A moment hierarchy for Fe₁₃ as a centred truncated tetrahedron

All 13 sites are Fe³⁺ (s = 5/2). H = Σ J Sᵢ·Sⱼ over 30 bonds (model values, cm⁻¹):
J = 60 on 1–13, 2–13, 3–13, 4–13, 5–13, 6–13, 7–13, 8–13, 9–13, 10–13, 11–13, 12–13
J = 10 on the path 1–2–…–12, 1–11, 1–12, 2–4, 3–9, 5–7, 6–12, 8–10
It has 1.3×10¹⁰ states and 24 site symmetries. Enclose its ground-state energy E₀.

Bounds are rounded outwards (lower ones down, upper ones up). Gaps and percentages come from the printed bounds.

Luttinger–Tisza. As a matrix, J + diag(μ) ⪰ 0 for μ = 30 on {1…12} and 720 on {13}. Then H + ½Σ μSᵢ² is a sum of squares, and E₀ ≥ −½Σ μ s(s+1) = −½(12×30×8.75 + 720×8.75) ≥ −4725.0. With s² instead, unentangled states have ⟨H⟩ ≥ −3375.0.

Or split H into solvable pieces and their symmetry images, and add up the minima. S(A) sums the spins on the sites A:
  40 S₁₃·S(1…12) ≥ −40×(5/2)×(30 + 1) = −3100
  5 S(1,11,12,13)² ≥ 0; likewise S(2,3,4,13)², S(5,6,7,13)² and S(8,9,10,13)²
  5 S(1,2,13)² ≥ 5×(1/2)×(3/2) = 3.75; likewise S(3,9,13)², S(4,5,13)², S(6,12,13)², S(7,8,13)² and S(10,11,13)²
Pairs in several pieces get their full J: 40 + 2×10 = 60 on 1–13 (and pairs equivalent by symmetry). Subtract the squares' s(s+1) terms, 170×8.75 = 1487.5. So E₀ ≥ −3100 + 6×3.75 − 1487.5 = −4565. Luttinger–Tisza's optimum would make 40 S₁₃·S(1…12) ≈ −4200, below its minimum.

From above, couple spins of sizes a and b to c (a ⊗ b → c), step by step. In a coupled state Sᵢ acts as gᵢS(A) (projection theorem), with g = 1 at first. Joining A to B adds the energy K times the product S(A)·S(B), where K = Σ J gᵢgⱼ over the bonds between them:
  Align S(1…12) to 30: g = 1/12, inner bonds 18×10×6.25 = 1125.
  S(1…12) with S₁₃, 30 ⊗ 5/2 → 55/2: product (783.75 − 930 − 8.75)/2 = −77.5, K = 12×60×(1/12) = 60, energy −4650.
So E₀ ≤ 1125 − 4650 = −3525, with S = 55/2.

Matrix-product states of spin 55/2 keeping 10 and 6 multiplets (0.6 s) certify E₀ ≤ −3524.99 and −3524.99. From below, minimize ⟨H⟩ over moments that obey ⟨O†O⟩ ≥ 0 for O in a growing span of operators, and two commutator conditions that any ground state meets. Quadratics are Sᵢ·Sⱼ, Sᵢ×Sⱼ and the symmetric traceless tensors SᵢᵃSⱼᵇ (also with i = j). Gaps are relative to the best trial energy, −3525.0:
  the identity and the 13 spins, which is Luttinger–Tisza with the best μ (6 moments, <0.1 s): E₀ ≥ −4725.0, gap 34%
  + quadratics on the 30 bonds (78 moments, 0.1 s): E₀ ≥ −3555.6, gap 0.87%
  + quadratics on all 78 pairs (160 moments, 0.3 s): E₀ ≥ −3525.01, gap <0.001%
  + ⟨[H, Sᵢ·Sⱼ×Sₖ]⟩ = 0 (160 moments, 0.2 s): no gain at this precision
  + ⟨[O†, [H, O]]⟩ ≥ 0 (160 moments, 0.8 s): no gain at this precision
  + Sᵢ(Sⱼ·Sₖ) and Sᵢ·Sⱼ×Sₖ on connected sites (1387 moments, 7 s): no gain at this precision
So −271.155 ≤ E₀/13 ≤ −271.153. Entanglement gains at least −3375 + 3525 = 150 cm⁻¹, and the enclosure's width, 0.01, is 0.0067% of that.

The quadratics gain 1199.99 in reaching −3525.01. That bound falls to −3621.7 (8% of the gain lost) without Sᵢ·Sⱼ, falls to −4345.5 (68% of the gain lost) without Sᵢ×Sⱼ and barely changes without the tensors.

Uncertified mean ⟨Sᵢ·Sⱼ⟩ in the last relaxation (trial state in brackets):
  distance 1: 6.25 (6.25) on 6 pairs like 1–2, 6.25 (6.25) on 12 pairs like 1–11, −6.46 (−6.46) on 12 pairs like 1–13
  distance 2: 6.25 (6.25) on 24 pairs like 1–3, 6.25 (6.25) on 12 pairs like 1–5, 6.25 (6.25) on 12 pairs like 1–7
The pieces' gap of 30% arises as the trial state's unrounded correlations give 5 S(1,11,12,13)² ≈ 169 against 0 and 5 S(1,2,13)² ≈ 65 against 3.75. Any other piece is within 0.01 of its minimum.

With ⟨H⟩ at most the trial energy, quadratics and commutators certify that in any ground state ⟨Sᵢ·Sⱼ⟩, averaged over the 6 pairs like 1–2, is in [6.24, 6.25], out of [−8.75, 6.25]. Likewise 783.7 ≤ S(S+1) ≤ 783.8, so the total spin is 55/2.